Sturmian bounds for BeLiH₃⁹⁺ as a piece of the body-centred cubic lattice

Nuclei 1–5, of charges 1, 3, 1, 1, 4, are fixed at (0,3,1), (1,0,0), (1,2,0), (2,1,1) and (3,2,2), in units of 0.6/√3. An electron in ℝ³, at distances r₁, …, r₅ from them, has H = −½Δ − 1/r₁ − 3/r₂ − 1/r₃ − 1/r₄ − 4/r₅ in atomic units. We enclose its ground energy E.

Bounds are rounded outwards (lower ones down, upper ones up), and the ratios Mv/v up for E's lower bound and down for its upper one. Gaps and percentages of −E come from the printed bounds.

The point group is C₁, and no two sites are equivalent. The table gives the distances Rᵢⱼ, the potential of the other charges Zⱼ, and ⟨H⟩ (rounded up) in each nucleus's own 1s orbital. Distances, overlaps and matrices are shown rounded, but used unrounded.
site | to 1 | to 2 | to 3 | to 4 | to 5 | Σ Zⱼ/Rᵢⱼ | 1s energy
1 | 0 | 1.15 | 0.6 | 0.980 | 1.15 | 8.78 | −6.87
2 | 1.15 | 0 | 0.693 | 0.6 | 1.2 | 7.31 | −11.6
3 | 0.6 | 0.693 | 0 | 0.6 | 0.980 | 11.7 | −7.66
4 | 0.980 | 0.6 | 0.6 | 0 | 0.6 | 14.4 | −8.14
5 | 1.15 | 1.2 | 0.980 | 0.6 | 0 | 6.06 | −14.0
Site 5 gives E ≤ −14.0, and merging all 10 units of charge gives E ≥ −50.

In the inner product of −½Δ + k²/2, k/rᵢ = Σₙ Pᵢₙ/n, where Pᵢₙ projects on the n² Sturmians of shell n about site i (hydrogen orbitals, all with exponent k). So H ≥ −k²/2 exactly when K = Σ ZᵢPᵢₙ/n is at most k (Birman–Schwinger). Past shell N, replacing 1/n by 1/(N+1) raises K and gives a lower bound on E, while replacing it by 0 gives an upper bound. As Σₙ Pᵢₙ = 1, either leaves a finite matrix.

For N = 1, K ≤ 5 + ½Σ ZᵢPᵢ₁, and that sum's nonzero eigenvalues are those of Mᵢⱼ = S(Rᵢⱼ)Zⱼ, with the overlap S(R) = (1+kR)e^(−kR). For a positive v, the top one lies between the least and greatest (Mv)ᵢ/vᵢ (Collatz–Wielandt). At k = 7.1, S(0.6) = 0.074, S(0.693) = 0.043, S(0.980) = 0.0076, S(1.15) = 0.0026 and S(1.2) = 0.0019. Here are M and a v:
M | 1 | 2 | 3 | 4 | 5 | v | Mv/v
1 | 1 | 0.008 | 0.074 | 0.008 | 0.010 | 1 | 1.101
2 | 0.003 | 3 | 0.043 | 0.074 | 0.008 | 1 | 3.128
3 | 0.074 | 0.130 | 1 | 0.074 | 0.030 | 1 | 1.309
4 | 0.008 | 0.223 | 0.074 | 1 | 0.297 | 1 | 1.602
5 | 0.003 | 0.006 | 0.008 | 0.074 | 4 | 1 | 4.091
So K ≤ 5 + 4.091/2 ≤ 7.1, and E ≥ −25.205.
For the upper bound, K ≥ Σ ZᵢPᵢ₁. At k = 4.1, S(0.6) = 0.296, S(0.693) = 0.224, S(0.980) = 0.090, S(1.15) = 0.051 and S(1.2) = 0.043. Here are M and a v:
M | 1 | 2 | 3 | 4 | 5 | v | Mv/v
1 | 1 | 0.154 | 0.296 | 0.090 | 0.206 | 0 | –
2 | 0.051 | 3 | 0.224 | 0.296 | 0.173 | 1 | 4.852
3 | 0.296 | 0.673 | 1 | 0.296 | 0.361 | 1 | 4.431
4 | 0.090 | 0.887 | 0.296 | 1 | 1.182 | 2 | 5.138
5 | 0.051 | 0.130 | 0.090 | 0.296 | 4 | 6 | 4.135
So K reaches 4.135 ≥ 4.1, and E ≤ −8.405.

More shells, with k tuned, give these bounds in interval arithmetic.
N | functions | tail 10/(N+1) | lower | upper | gap/(−E) | time
1 | 5 | 5 | −24.6 | −8.7 | 111% | 30 ms
2 | 25 | 10/3 | −18.3 | −10.6 | 54% | 20 ms
3 | 70 | 5/2 | −16.0 | −12.6 | 24% | 30 ms
4 | 150 | 2 | −15.2 | −13.5 | 12% | 50 ms
6 | 455 | 10/7 | −14.72 | −14.13 | 4.1% | 0.2 s
8 | 1020 | 10/9 | −14.60 | −14.31 | 2.0% | 0.9 s
10 | 1925 | 10/11 | −14.55 | −14.38 | 1.2% | 3.5 s
From N = 6 to 10 the gap falls like N^−2.4. The upper bound passes site 5's −14.0 by N = 6. An uncertified Ritz calculation in 278 Gaussians gives −14.48.

A cut only misprices the weight beyond it. Here, uncertified, are the N = 10 trial state's weights ⟨Pᵢₙ⟩ in percent, the Gaussians' ⟨1/rᵢ⟩ = −∂E/∂Zᵢ, and the same derivative of the N = 2 lower bound.
site | n=1 | 2 | 3 | 4 | 5 | 6 | n>6 | ⟨1/rᵢ⟩ | at N=2
1 | 0.7 | 5.8 | 20.6 | 30.4 | 16.9 | 7.0 | 18.6 | 0.954 | 1.94
2 | 5.5 | 9.3 | 18.4 | 23.8 | 16.4 | 7.4 | 19.2 | 1.10 | 1.95
3 | 4.5 | 17.1 | 28.1 | 22.3 | 10.0 | 5.3 | 12.7 | 1.24 | 1.97
4 | 22.6 | 35.1 | 26.1 | 5.0 | 4.3 | 1.9 | 5.0 | 2.01 | 2.23
5 | 76.0 | 14.8 | 5.4 | 2.3 | 0.7 | 0.3 | 0.5 | 3.50 | 5.79
So ⟨−½Δ⟩ ≈ −14.48 + 0.954 + 3×1.10 + 1.24 + 2.01 + 4×3.50 ≈ 7.0. Cutting only some sites from 6 shells to 2 drops the lower bound from −14.72 to −16.44 for {2} (12% of −E), −15.20 for {1} (3.3%), −15.09 for {3} (2.6%), −14.88 for {4} (1.1%) and −14.85 for {5} (0.90%).

Taking one nucleus away, with the others fixed, releases its repulsion less the rise in E:
removed | N | new E | repulsion lost | net energy released
1 | 10 | [−13.60, −13.45] | [8.78, 8.79] | [7.68, 8.01]
2 | 8 | [−11.71, −11.54] | [21.94, 21.95] | [18.93, 19.28]
3 | 10 | [−13.36, −13.19] | [11.74, 11.75] | [10.38, 10.73]
4 | 8 | [−12.72, −12.39] | [14.35, 14.36] | [12.19, 12.70]
5 | 8 | [−8.651, −8.600] | [24.23, 24.24] | [18.28, 18.52]
Losing nucleus 2 provably releases most among these.